Solvable potentials from below for a quartic potential in three dimensions

(a) A particle in three dimensions has H = −∇² + V with V = r⁴ + 2r² + r/4 (ħ²/2m = 1). E₀ < E₁ < … are its levels among radial states. Bound the first levels from below, each by its own solvable potential, and enclose the spacing E₁ − E₀.
(b) As in (a), with V = r⁴ + 2r² + 2r.

Bounds are rounded outwards (lower ones down, upper ones up). Percentages and bounds on E₁ − E₀ come from the rounded numbers as printed.

(a) Here ∇²ψ = ψ″ + 2ψ′/r, with weight r².

By the min–max principle, V ≥ V₀ + C everywhere puts each level at least C above the matching level of V₀. The best V₀ can differ for each n.

Level n = 0. The harmonic potential V₀ = 4r² has levels eₙ = 2(4n + 3). Since
  V − V₀ + 23/30 = r⁴ − 2r² + r/4 + 23/30 = r(r − 1)²(r + 2) + (r − 7/8)² + 1/960 ≥ 0
min–max gives E₀ ≥ 6 − 23/30 = 157/30.

Level n = 1. The harmonic potential V₀ = 49r²/9 has levels eₙ = (7/3)(4n + 3). Since
  V − V₀ + 14/5 = r⁴ − 31r²/9 + r/4 + 14/5 = r(r − 4/3)²(r + 8/3) + (17/9)(r − 6/5)² + 23r/540 + 2/25 ≥ 0
min–max gives E₁ ≥ 49/3 − 14/5 = 203/15.

Level n = 2. The harmonic potential V₀ = 25r²/4 has levels eₙ = (5/2)(4n + 3). Since
  V − V₀ + 17/4 = r⁴ − 17r²/4 + r/4 + 17/4 = (r − 3/2)²(r² + 3r + 1/2) + 2(r − 5/4)² ≥ 0
min–max gives E₂ ≥ 55/2 − 17/4 = 93/4.

Upper bounds. The eigenvalues of H on any two-dimensional subspace, its Ritz values, lie above E₀ and E₁ in turn. Take φ = r² e^(−4r) and the orthogonal χ = (r − 7/8)φ. Matrix elements are taken as (g, Hh) = ∫(g′h′ + Vgh). Averaging over the normalized φ², ⟨rⁿ⁺¹⟩/⟨rⁿ⟩ = (n + 7)/8, so ⟨1/r²⟩ = 32/15, ⟨1/r⟩ = 4/3, ⟨r⟩ = 7/8, ⟨r²⟩ = 7/8, ⟨r³⟩ = 63/64, ⟨r⁴⟩ = 315/256, ⟨r⁵⟩ = 3465/2048 and ⟨r⁶⟩ = 10395/4096. Then
  (φ, Hφ) = ⟨r⁴ + 2r² + r/4 + 16 − 16/r + 4/r²⟩ = 315/256 + 7/4 + 7/32 + 16 − 64/3 + 128/15 = 8191/1280
  (φ, Hχ) = ⟨r⁵ − 7r⁴/8 + 2r³ − 3r²/2 + 505r/32 − 34 + 20/r − 7/(2r²)⟩ = 3465/2048 − 2205/2048 + 63/32 − 21/16 + 3535/256 − 34 + 80/3 − 112/15 = 717/2560
  (χ, Hχ) = ⟨r⁶ − 7r⁵/4 + 177r⁴/64 − 13r³/4 + 547r²/32 − 13263r/256 + 225/4 − 91/(4r) + 49/(16r²)⟩ = 10395/4096 − 24255/8192 + 55755/16384 − 819/256 + 3829/256 − 92841/2048 + 225/4 − 91/3 + 98/15 = 151989/81920
  ‖χ‖² = ⟨r² − 7r/4 + 49/64⟩ = 7/8 − 49/32 + 49/64 = 7/64
The Ritz values solve (E − 8191/1280)(E − 151989/8960) = 514089/716800, so E₀ ≤ 104663/8960 − √((23663/4480)² + 514089/716800) < 6.4 and E₁ ≤ 104663/8960 + √((23663/4480)² + 514089/716800) < 17.1.

So 5.2 ≤ E₀ ≤ 6.4 and 13.5 ≤ E₁ ≤ 17.1, which gives 7.1 ≤ E₁ − E₀ ≤ 11.9. Numerically (not certified) the levels are 5.61, 14.85 and 25.58, so the lower bounds 5.2, 13.5 and 23.2 miss by 4.4%, 15% and 26% of the first spacing.

(b) Level n = 0. The harmonic potential V₀ = 4489r²/900 has levels eₙ = (67/30)(4n + 3). Since
  V − V₀ = r⁴ − 2689r²/900 + 2r = r(r − 1)²(r + 2) + 11r²/900 ≥ 0
min–max gives E₀ ≥ 67/10.

Level n = 1. The harmonic potential V₀ = 25r²/4 has levels eₙ = (5/2)(4n + 3). Since
  V − V₀ + 16/9 = r⁴ − 17r²/4 + 2r + 16/9 = (r − 4/3)²(r² + 8r/3 + 35/36) + (1/9)(r − 2/3)² ≥ 0
min–max gives E₁ ≥ 35/2 − 16/9 = 283/18.

Level n = 2. With the same comparison to V₀ = 25r²/4, min–max gives E₂ ≥ 55/2 − 16/9 = 463/18.

Upper bounds. Take φ = r^(3/2) e^(−4r) and the orthogonal χ = (r − 3/4)φ. Averaging over the normalized φ², ⟨rⁿ⁺¹⟩/⟨rⁿ⟩ = (n + 6)/8, so ⟨1/r²⟩ = 16/5, ⟨1/r⟩ = 8/5, ⟨r⟩ = 3/4, ⟨r²⟩ = 21/32, ⟨r³⟩ = 21/32, ⟨r⁴⟩ = 189/256, ⟨r⁵⟩ = 945/1024 and ⟨r⁶⟩ = 10395/8192. Then
  (φ, Hφ) = ⟨r⁴ + 2r² + 2r + 16 − 12/r + 9/(4r²)⟩ = 189/256 + 21/16 + 3/2 + 16 − 96/5 + 36/5 = 1933/256
  (φ, Hχ) = ⟨r⁵ − 3r⁴/4 + 2r³ + r²/2 + 29r/2 − 28 + 51/(4r) − 27/(16r²)⟩ = 945/1024 − 567/1024 + 21/16 + 21/64 + 87/8 − 28 + 102/5 − 27/5 = −59/512
  (χ, Hχ) = ⟨r⁶ − 3r⁵/2 + 41r⁴/16 − r³ + 113r²/8 − 343r/8 + 157/4 − 99/(8r) + 81/(64r²)⟩ = 10395/8192 − 2835/2048 + 7749/4096 − 21/32 + 2373/256 − 1029/32 + 157/4 − 99/5 + 81/20 = 14201/8192
  ‖χ‖² = ⟨r² − 3r/2 + 9/16⟩ = 21/32 − 9/8 + 9/16 = 3/32
The Ritz values solve (E − 1933/256)(E − 14201/768) = 3481/24576, so E₀ ≤ 625/48 − √((4201/768)² + 3481/24576) < 7.54 and E₁ ≤ 625/48 + √((4201/768)² + 3481/24576) < 18.51.

So 6.70 ≤ E₀ ≤ 7.54 and 15.72 ≤ E₁ ≤ 18.51, which gives 8.18 ≤ E₁ − E₀ ≤ 11.81. Numerically (not certified) the levels are 6.944, 16.677 and 27.736, so the lower bounds 6.70, 15.72 and 25.72 miss by 2.5%, 9.8% and 21% of the first spacing.